Casimir bounds for Ni₁₂Fe as a 13-site fragment of the body-centred cubic lattice

Sites 1…6, 8…13 are Ni²⁺ (s = 1); site 7 is Fe³⁺ (s = 5/2). H = Σ J Sᵢ·Sⱼ over 24 bonds (model values, cm⁻¹):
J = 30 on 2–7, 3–7, 4–7, 5–7, 7–9, 7–10, 7–11, 7–12
J = 4 on 1–2, 1–3, 1–4, 1–5, 2–6, 3–8, 4–6, 5–8, 6–9, 6–11, 8–10, 8–12, 9–13, 10–13, 11–13, 12–13
Bound E₀, the lowest of its 3,188,646 energies, by splitting H into solvable pieces.

Bounds are rounded outwards (lower ones down, upper ones up). Gaps, the slack and its shares come from the printed numbers.

If H is a sum of pieces, E₀ is at least the sum of their lowest eigenvalues. S(A) sums the spins on the sites A, so S(A)² = Σ s(s+1) + 2Σ Sᵢ·Sⱼ. Two such spins of sizes a and b, coupled to c (written a ⊗ b → c), have S(A)·S(B) = [c(c+1) − a(a+1) − b(b+1)]/2. Images are under the 128 symmetries generated by (3 5), (9 11), (10 12), (2 3)(4 5)(6 8)(9 10)(11 12) and (1 6)(3 9)(5 11)(8 13).

Minimizing each bond, E₀ ≥ −16×4×1×(1 + 1) − 8×30×1×(5/2 + 1) = −968. That would need S₇·S(2,3,4,5,9,10,11,12) = −8×3.5 = −28, below its minimum −22.5.

A star is a site with some of its neighbours. A linear program shares the couplings among stars:
  30 S₇·S(2,3,4,5,9,10,11,12) ≥ −30×(5/2)×(8 + 1) = −675
  4 S₁·S(2,3,4,5) ≥ −4×1×(4 + 1) = −20; likewise S₆·S(2,4,9,11), S₈·S(3,5,10,12) and S₁₃·S(9,10,11,12)
So E₀ ≥ −675 − 4×20 = −755. Bicliques such as S(1,7)·S(2,3,4,5) gain nothing.

Any state's mean energy bounds E₀ from above. A collinear state with 2, 3, 4, 5, 9, 10, 11, 12 down satisfies every bond and gives −8×75 − 16×4 = −664. In a coupled state Sᵢ acts as gᵢS(A) (projection theorem), with g = 1 at first. Joining A to B adds the energy K times the product S(A)·S(B), where K = Σ J gᵢgⱼ over the bonds between them:
  Align S(1,6,7,8,13) to 13/2: g = 2/13 for s = 1 and 5/13 for s = 5/2.
  Align S(2,3,4,5,9,10,11,12) to 8: g = 1/8.
  S(1,6,7,8,13) with S(2,3,4,5,9,10,11,12), 13/2 ⊗ 8 → 3/2: product (3.75 − 48.75 − 72)/2 = −58.5, K = 16×4×(1/8)×(2/13) + 8×30×(1/8)×(5/13) = 166/13, energy −747.
So E₀ ≤ −747, with S = 3/2.

method | certified E₀ | relative gap to −748.46
24 bonds | ≥ −968.00 | 29%
+ 323 stars | ≥ −755.00 | 0.87%
+ 52 bicliques | ≥ −755.00 | 0.87%
+ mixtures of S(A)², S(B)², S(A)·S(B) on pairs, ≤ 6 connected sites, stars or bicliques (<0.1 s) | ≥ −755.00 | 0.87%
SDP, ⟨O†O⟩ ≥ 0 for O linear in the spins (9 moments, <0.1 s) | ≥ −1132.00 | 51%
SDP, O quadratic (161 moments, 0.2 s) | ≥ −748.60 | 0.019%
collinear | ≤ −664.00 | 11%
coupled | ≤ −747.00 | 0.20%
matrix-product state (80 multiplets kept, S = 3/2, 2 s) | ≤ −748.46 | 0

Uncertified ⟨Sᵢ·Sⱼ⟩, averaged over images, in the matrix-product state (coupled state in brackets): −1.17 (−1.13) on 1–2, −2.81 (−2.81) on 2–7. The last split's slack, −748.46 + 755 = 6.54, divides among its pieces by how far their means in that state (from unrounded correlations) exceed their minima:
piece | mean | minimum | share with images
4 S₁·S(2,3,4,5) | −18.646 | −20 | 83%
30 S₇·S(2,3,4,5,9,10,11,12) | −673.88 | −675 | 17%